Classical spins with pseudo-dipolar and Dzyaloshinskii–Moriya terms on the trillium lattice, with J₁, P₁, D₁ and J₃

The infinite trillium lattice has sites (2,1,−1), (0,0,0), (−1,2,1), (1,−1,2), repeated with periods (4,0,0), (0,4,0) and (0,0,4), with metric R² = x² + y² + z². Each site has a classical unit vector S in three dimensions, and each pair of class 1 has the energy J₁ S·S′ + P₁(n·S)(n·S′) + D₁ n·(S×S′) and each pair of class 3 has the energy J₃ S·S′. For the separation (x, y, z) from S to S′, n is the shortest integer vector along it.

class | R² | example | pairs per site
1 | 6 | (2,1,−1) to (0,0,0) | 3
3 | 16 | (0,0,0) to (4,0,0) | 3

Bound the ground-state energy per site, E₀, for (J₁, P₁, D₁, J₃) = (5, 3, 6, −1), (−3, 3, 6, −1), (2, 3, 6, −1) and (3, −2, −6, 2).

Decimal bounds are rounded outwards (lower ones down, upper ones up). Gaps come from the printed bounds.

The Luttinger–Tisza method relaxes |S| = 1 on every site to ⟨|S|²⟩ = 1 on average. The energy is then a quadratic form in Fourier modes, so E₀ ≥ min λ(k), where λ is the lowest eigenvalue of Λ = ½ Σ M e^(ik·r), summed over the separations r from one sublattice to another, with M the matrix of a bond S·MS′. Here k·r = ux + vy + wz, and the sublattices are those of (0,0,0), (1,−1,2), (2,1,−1) and (−1,2,1). The entries of Λ are too long to list.

Symmetric points of the zone, with some exact eigenvalues, are:
k₁ = (0°, 0°, 0°): 2D₁ + 3J₃ − J₁ − 5P₁ (×3), P₁ + 3J₃ − J₁ − 2D₁ (×2), 4P₁ + 4D₁ + 3J₃ − J₁, and six more
k₂ = (45°, 0°, 0°)
k₃ = (45°, 45°, 0°): −J₁ − 2P₁ − J₃ (×2), and ten more
k₄ = (45°, 45°, 45°): 4P₁ + 2D₁ − 3J₃ (×4), and eight more

For (5, 3, 6, −1), the largest singular value of M is 23 in class 1 and 1 in class 3, so term by term E₀ ≥ −3·23 − 3·1 = −72.
In floating point, λ = −29.3035, −28.8801, −31.0945, −23.6969 at the symmetric points. The least found is −31.1269, at k = (36.8°, 36.8°, 0°). A grid of N steps along each reciprocal period misses at most B(2π/N)²/8, where B sums bounds on Λ's second derivatives in those phases. With B = 69/2, the grids N = 8, 64, 8192 (refined only where needed, in interval arithmetic) have the least λ = −31.1026, −31.1268, −31.1269, and so prove E₀ ≥ −33.8, −31.169, −31.1270, in 30 s. The eigenvector there would need |S|² = (1.46, 1.46, 0.54, 0.54) on the sublattices.
Noncoplanar spins, optimized in the 8-site cell with periods (4,0,0), (0,4,4), (0,4,−4) (directions not listed), have energies per site, coupling by coupling, of (−2.4786, −14.3907, −15.2252, 1) and E ≤ −31.0945. So −31.1270 ≤ E₀ ≤ −31.0945. Relative to the size of the upper bound, the gaps were 132% (terms) and 0.10% (Luttinger–Tisza).

For (−3, 3, 6, −1), the largest singular value of M is 15 in class 1 and 1 in class 3, so term by term E₀ ≥ −3·15 − 3·1 = −48.
Here λ = −21.6510, −20.0959, −28.1821, −23.6969 at the symmetric points. The least found is −28.1821, at k₃. With B = 51/2, the grids N = 8, 64, 8192 each have the least λ = −28.1821, and so prove E₀ ≥ −30.2, −28.213, −28.1822, in 5 s.
Noncoplanar spins, optimized in the 8-site cell with periods (4,0,0), (0,4,4), (0,4,−4) (directions not listed), have energies (0.62491, −13.71186, −16.09514, 1) and E ≤ −28.1820. So −28.1822 ≤ E₀ ≤ −28.1820. The gaps were 70% (terms) and 0.00071% (Luttinger–Tisza, all from the grid and rounding).

For (2, 3, 6, −1), the largest singular value of M is 20 in class 1 and 1 in class 3, so term by term E₀ ≥ −3·20 − 3·1 = −63.
Here λ = −26.3799, −24.6758, −29.7395, −23.6969 at the symmetric points. The least found is −29.7395, at k₃. With B = 249/8, the grids N = 8, 64, 8192 each have the least λ = −29.73951, and so prove E₀ ≥ −32.2, −29.778, −29.7396, in 9 s.
Noncoplanar spins, optimized in the 8-site cell with periods (4,0,0), (0,4,4), (0,4,−4) (directions not listed), have energies (−0.8086, −14.1705, −15.7604, 1) and E ≤ −29.7395. So −29.7396 ≤ E₀ ≤ −29.7395. The gaps were 112% (terms) and 0.00034% (Luttinger–Tisza, all from the grid and rounding).

For (3, −2, −6, 2), the largest singular value of M is 15 in class 1 and 2 in class 3, so term by term E₀ ≥ −3·15 − 3·2 = −51.
Here λ = −29, −23.1939, −27.5499, −26 at the symmetric points. The least found is −29, at k₁. With B = 27, the grids N = 8, 64, 8192 each have the least λ = −29, and so prove E₀ ≥ −31.1, −29.033, −29.0001, in 4 s.
Noncoplanar spins with periods (4,0,0), (0,4,0), (0,0,4), pointing along [−1,−1,−1] at (0,0,0); [1,−1,1] at (3,2,1); [1,1,−1] at (1,3,2); [−1,1,1] at (2,1,3), have energies (−3, −8, −24, 6) and E = −29. So −29.0001 ≤ E₀ ≤ −29. The gaps were 76% (terms) and 0.00034% (Luttinger–Tisza, all from the grid and rounding).